Bounds on the magnetization curve of the spin-1 Heisenberg antiferromagnet on a bond-depleted body-centred cubic lattice, J = (1, 1/2, 1/2, 1)

Spins 1 sit on an infinite body-centred cubic lattice with 1/8 of its bonds removed. Its 3D cell has four sites (A1, A2, B1, B2), and A2(0,1,0) is A2 shifted by (0,1,0) cells. Each cell's 14 bonds form four symmetry classes:
class 1, J₁ = 1: A1–A2(0,1,0), A1–A2(−1,1,0) (making chains)
class 2, J₂ = 1/2: B1–B2, B1–B2(−1,0,0) (making chains)
class 3, J₃ = 1/2: A1–A2, A1–A2(−1,0,0) (making chains)
class 4, J₄ = 1: A1–B1, A1–B1(−1,0,0), A1–B1(0,0,1), A1–B1(−1,0,1), A2–B2, A2–B2(−1,0,0), A2–B2(0,0,1), A2–B2(−1,0,1) (making sheets)
H = Σ J Sᵢ·Sⱼ − h Σ Sᶻᵢ counts each bond once, with ħ = 1. Bound the ground-state energy per site e at every h ≥ 0, and the field h* at which all spins become polarized.

Decimal bounds and ranges are rounded outwards (lower ends down, upper ends up). Gaps come from the rounded bounds.

Let c₁, c₂, c₃, c₄ be the mean of ⟨S·S⟩ over each class, and m that of ⟨Sᶻ⟩, which by site letter is m = (1/2)m(A) + (1/2)m(B). Then e = (1/2)c₁ + (1/4)c₂ + (1/4)c₃ + 2c₄ − hm. A piece with total spin T has Tᶻ ≤ T, so any rising line under its levels, plotted against T, is an operator inequality in Tᶻ. Averaged over the piece's symmetry copies, it holds for these means in any state. S₁, S₂, … are a piece's spins as listed, and a sum of spins shares its letter with its quantum number.

The bond A1–A2(0,1,0) has levels −2, −1, 1 at T = 0, 1, 2, so c₁ ≥ max[−2, 2m(A) − 2, 4m(A) − 3].
The bond B1–B2 likewise gives c₂ ≥ max[−2, 2m(B) − 2, 4m(B) − 3].
The bond A1–A2 likewise gives c₃ ≥ max[−2, 2m(A) − 2, 4m(A) − 3].
The bond A1–B1 likewise gives c₄ ≥ max[−2, m(A) + m(B) − 2, 2m(A) + 2m(B) − 3].
(a) On the complete bipartite graph of 2 + 3 sites {A1, A1(1,0,0), B1, A2(0,1,0), B1(0,0,1)}, K = S₁+S₂, L = S₃+S₄+S₅ and T = K+L give K·L = (1/2)T(T+1) − (1/2)L(L+1) − (1/2)K(K+1). Its lowest level for each T is −6, −8, −6, −3, 1, 6 at T = 0, 1, 2, 3, 4, 5, and Tᶻ averages to 3m(A) + 2m(B). So
  2c₁ + 4c₄ ≥ max[−8, 6m(A) + 4m(B) − 10, 9m(A) + 6m(B) − 12, 12m(A) + 8m(B) − 15, 15m(A) + 10m(B) − 19].
(b) On the four-arm star {A1, B1, B1(−1,0,0), B1(0,0,1), B1(−1,0,1)}, K = S₂+S₃+S₄+S₅ and T = S₁+K give S₁·K = (1/2)T(T+1) − (1/2)K(K+1) − 1. Its lowest level for each T is −2, −3, −4, −5, −1, 4 at T = 0, 1, 2, 3, 4, 5, and Tᶻ averages to m(A) + 4m(B). So
  4c₄ ≥ max[−5, 4m(A) + 16m(B) − 17, 5m(A) + 20m(B) − 21].
(c) The complete bipartite graph of 2 + 3 sites {A1, A1(1,0,0), A2, B1, B1(0,0,1)} has the levels of (a), and Tᶻ averages to 3m(A) + 2m(B). So
  2c₃ + 4c₄ ≥ max[−8, 6m(A) + 4m(B) − 10, 9m(A) + 6m(B) − 12, 12m(A) + 8m(B) − 15, 15m(A) + 10m(B) − 19].
(d) On the six-arm star {A1, B1, A2(0,1,0), B1(−1,0,0), B1(0,0,1), A2(−1,1,0), B1(−1,0,1)}, K = S₂+…+S₇ and T = S₁+K give S₁·K = (1/2)T(T+1) − (1/2)K(K+1) − 1. Its lowest level for each T is −2, −3, −4, −5, −6, −7, −1, 6 at T = 0, 1, 2, 3, 4, 5, 6, 7, and Tᶻ averages to 3m(A) + 4m(B). So
  2c₁ + 4c₄ ≥ max[−7, 18m(A) + 24m(B) − 37, 21m(A) + 28m(B) − 43].

Minimizing e under these, with c₁ ≤ 1, c₂ ≤ 1, c₃ ≤ 1, c₄ ≤ 1, |m(A)| ≤ 1 and |m(B)| ≤ 1, gives a broken line:
h | optimal c₁, c₂, c₃, c₄ | optimal m(A), m(B) | e ≥
0 to 1 | −1, −2, −3/2, −5/4 | 1/4, 0 | −31/8 − (1/8)h
1 to 3 | −1, −2, −1, −5/4 | 1/2, 0 | −15/4 − (1/4)h
3 to 9/2 | −1, −1, −1, −5/4 | 1/6, 1/2 | −7/2 − (1/3)h
9/2 to 11/2 | −3/4, −1, −3/4, −5/4 | 1/4, 1/2 | −53/16 − (3/8)h
11/2 to 7 | −2/3, −1, −2/3, −7/6 | 1/3, 1/2 | −37/12 − (5/12)h
7 to 31/4 | −5/6, 0, −5/6, −13/12 | 1/6, 3/4 | −67/24 − (11/24)h
31/4 to 26/3 | −5/8, 0, −5/8, −1 | 1/4, 3/4 | −79/32 − (1/2)h
26/3 to 32/3 | −5/8, 3/8, −5/8, −7/16 | 7/16, 27/32 | −5/4 − (41/64)h
32/3 to 54/5 | −1/2, 1/2, −1/2, −1/4 | 1/2, 7/8 | −3/4 − (11/16)h
54/5 to 129/10 | −1/14, 5/7, −1/14, 2/7 | 5/7, 13/14 | 39/56 − (23/28)h
above 129/10 | 1, 1, 1, 1 | 1, 1 | 3 − h
As e is concave in h, and its slope is at least −1, only the corners need proof, each by a positive combination of the inequalities. For example:
  h = 0: e = (1/4)c₂ + (1/2)c₄ + (1/4)(c₃ + 2c₄) + (1/2)(c₁ + 2c₄) ≥ −1/2 − 5/8 − 1 − 7/4 = −31/8
  h = 7: e = (1/4)(c₂ − 4m(B)) + (1/2)(c₄ − m(A) − m(B)) + (1/4)(2c₁ + 4c₄ − 9m(A) − 6m(B)) + (1/4)(c₃ + 2c₄ − 3m(A) − 2m(B)) ≥ −3/4 − 1 − 3 − 5/4 = −6
  h = 129/10: e = (1/4)(c₂ − 4m(B)) + (4/15)(c₄ − 2m(A) − 2m(B)) + (1/4)(2c₁ + 4c₄ − 15m(A) − 10m(B)) + (7/120)(4c₄ − 5m(A) − 20m(B)) + (1/8)(2c₃ + 4c₄ − 15m(A) − 10m(B)) ≥ −3/4 − 4/5 − 19/4 − 49/40 − 19/8 = −99/10

Trial states give upper bounds. In the cone state the spins have azimuth 0° at A1, 180° at A2, 180° at B1, 0° at B2 in every cell, and one polar angle θ. So e ≤ −3 sin²θ + 3 cos²θ − h cos θ, which is least at cos θ = (1/12)h, up to 1.
State 1 has A1 and B2 down and the rest up: c₁ = −1, c₂ = −1, c₃ = −1, c₄ = −1 and m = 0, so e ≤ −3.
State 2 has all spins up: c₁ = 1, c₂ = 1, c₃ = 1, c₄ = 1 and m = 1, so e ≤ 3 − h.

The pieces are added one at a time below. Gaps are relative to 3.000, the size of the trial energy at h = 0. The last column is what the inequalities allow once e is at most the trial energy, before that is rounded.
h | e ≥ from bonds | with (a) | with (b) | with (c) | with (d) | e ≤ | gap | m over its saturated value
0 | −6.000 | −5.000 | −4.250 | −4.125 | −3.875 | −3.000 (state 1) | 29% | ≤ 0.43
2 | −6.000 | −5.000 | −4.500 | −4.438 | −4.250 | −3.166 (cone) | 36% | ≤ 0.55
4 | −6.000 | −5.250 | −5.000 | −4.875 | −4.834 | −3.666 (cone) | 39% | ≤ 0.67
6 | −6.250 | −5.750 | −5.750 | −5.584 | −5.584 | −4.500 (cone) | 36% | 0.10 to 0.77
8 | −7.250 | −6.750 | −6.688 | −6.469 | −6.469 | −5.666 (cone) | 27% | 0.23 to 0.87
10 | −8.250 | −7.834 | −7.782 | −7.657 | −7.657 | −7.166 (cone) | 16% | 0.39 to 0.95
12 | −9.500 | −9.250 | −9.179 | −9.161 | −9.161 | −9.000 (state 2) | 5.4% | 0.68 to 1.00

Above h = 129/10 the lower bound equals the polarized state's energy, so h* ≤ 129/10. The cone is lower than that state up to h = 12. Small tilts εu, with u = −5, 5, 3, −3 on A1, A2, B1, B2, do better. As Σ(uᵢ − uⱼ)² is 200, 72, 200 and 512 by class, they change a cell's energy by ε²/2 times hΣSᵢuᵢ² − ΣJSᵢSⱼ(uᵢ − uⱼ)² = 68h − 848, which is negative for h < 212/17. So 12.470 ≤ h* ≤ 12.900.